Replacing the long-range repulsion in an 11-dot piece of the triangular lattice by a short-range lower bound

The dots, with one orbital each, lie on a triangular grid:

   1
 2   3   4       5
       6   7   8   9
            10  11

The 17 nearest-neighbour bonds are 1–2–3–4, 6–7–8–9, 10–11, 1–3, 3–6, 4–6, 4–7, 5–8, 5–9, 7–10, 8–10, 8–11 and 9–11. The Hamiltonian is H = −t Σ hᵢⱼ + U Σ nᵢ↑nᵢ↓ + Σ Vᵢⱼnᵢnⱼ, where hᵢⱼ = Σσ (c†ᵢσ cⱼσ + h.c.) hops along a bond. Here t = 1 and U = 6, so energies are in units of t. The last sum has each pair of dots once. At r spacings apart, Vᵢⱼ is 3/r rounded to 0.01.

E₀ is the lowest energy of this finite extended Hubbard model with three electrons. How much of the repulsion can a short-range model keep, while staying below it as an operator?

Bounds are rounded outwards (lower ones down, upper ones up), and the uniform repulsion W is rounded down. Errors come from the printed numbers.

Up to one-body terms the repulsion is ½Σᵢⱼ Vᵢⱼnᵢnⱼ, with Vᵢᵢ = U. Some of its rows are:
dot 1: 6.00, 3.00, 3.00, 1.73, 0.83, 1.50, 1.13, 0.87, 0.69, 0.83, 0.69
dot 2: 3.00, 6.00, 3.00, 1.50, 0.75, 1.73, 1.13, 0.83, 0.65, 0.87, 0.69
dot 3: 3.00, 3.00, 6.00, 3.00, 1.00, 3.00, 1.73, 1.13, 0.83, 1.13, 0.87
dot 4: 1.73, 1.50, 3.00, 6.00, 1.50, 3.00, 3.00, 1.73, 1.13, 1.50, 1.13
dot 5: 0.83, 0.75, 1.00, 1.50, 6.00, 1.13, 1.73, 3.00, 3.00, 1.50, 1.73
dot 6: 1.50, 1.73, 3.00, 3.00, 1.13, 6.00, 3.00, 1.50, 1.00, 1.73, 1.13

Put xᵢ = nᵢ − ρᵢ, with ρ = (0.3, 0.31, 0.32, 0.14, 0.2, 0.15, 0.27, 0.4, 0.33, 0.27, 0.31) rounded from the density of H's numerical ground state, so that Σxᵢ = 0; all eigenvalues below are on such neutral vectors. If V − W is positive semidefinite on them, dropping ½x·(V − W)x can only lower the energy. This is Onsager's argument, and it leaves the repulsion W and a one-body potential. The simpler model's ground state, tried in the full H, also gives an upper bound. A uniform on-site W can be as large as V's least eigenvalue, 1.839, whose charge pattern is (0.09, 0.09, −0.41, 0.31, −0.17, 0.29, −0.59, 0.37, 0.06, 0.22, −0.27). With W = 1.83, the dropped term's mean in H's numerical ground state is spread over V's eigenvectors as follows.

eigenvalue v | ⟨x²⟩ along it | ½(v − 1.83)⟨x²⟩
1.839 | 0.2705 | 0.001
2.256 | 0.2946 | 0.063
2.435 | 0.3195 | 0.097
2.712 | 0.2728 | 0.120
2.774 | 0.2314 | 0.109
3.207 | 0.2283 | 0.157
3.831 | 0.2504 | 0.251
5.200 | 0.1954 | 0.329
6.792 | 0.1366 | 0.339
11.225 | 0.0592 | 0.278

A small semidefinite program then chooses, for each of two ranges, a W that is positive semidefinite on neutral vectors and makes that mean nearly least, and V − W ⪰ 0 is checked exactly after rounding. The table has each entry where some W isn't 0.

dot or pair | V | W on-site | W up to one bond
1 | 6.00 | 2.84 | 4.86
2 | 6.00 | 2.98 | 4.83
3 | 6.00 | 1.80 | 4.02
4 | 6.00 | 2.07 | 2.94
5 | 6.00 | 2.25 | 4.27
6 | 6.00 | 2.28 | 2.99
7 | 6.00 | 1.19 | 3.52
8 | 6.00 | 2.19 | 4.20
9 | 6.00 | 2.47 | 4.24
10 | 6.00 | 2.59 | 3.86
11 | 6.00 | 1.59 | 3.92
1–2 | 3.00 | 0 | 1.97
1–3 | 3.00 | 0 | 1.62
2–3 | 3.00 | 0 | 1.59
3–4 | 3.00 | 0 | 0.86
3–6 | 3.00 | 0 | 0.81
4–6 | 3.00 | 0 | 0.62
4–7 | 3.00 | 0 | 0.78
5–8 | 3.00 | 0 | 1.35
5–9 | 3.00 | 0 | 1.46
6–7 | 3.00 | 0 | 0.86
7–8 | 3.00 | 0 | 1.09
7–10 | 3.00 | 0 | 1.12
8–9 | 3.00 | 0 | 1.41
8–10 | 3.00 | 0 | 1.22
8–11 | 3.00 | 0 | 1.26
9–11 | 3.00 | 0 | 1.14
10–11 | 3.00 | 0 | 1.11

Each interacting model's energy is certified by Cholesky factorization in every spin sector, in about 0.06 s. The best determinant found gives −3.954, which is 0.251 above the last row's upper bound. Errors are measured from that bound, as shares of this correlation energy.

W | largest eigenvalue of V − W | dropped term's mean in H's state | Σ⟨nᵢ↑nᵢ↓⟩ in the simpler model | E₀ ≥ | E₀ ≤ | lower bound's error
none (Hartree) | 11.23 | 3.811 | 0.19 | −8.540 | −3.302 | 1727%
uniform on-site | 9.40 | 1.744 | 0.12 | −6.215 | −3.764 | 801%
on-site | 8.93 | 1.322 | 0.11 | −5.776 | −3.823 | 626%
up to one bond | 3.73 | 0.373 | 0.07 | −4.616 | −4.156 | 164%
all of V | 0.00 | 0.000 | 0.07 | −4.206 | −4.205 | –

Cutting V off in the fluctuations x, while keeping the one-body potential, isn't safe. Taking U alone or U and the bonds' Vᵢⱼ as W leaves least eigenvalues of −4.16 and −4.55 in V − W, and gives energies of about −1.360 and −3.896, both above E₀.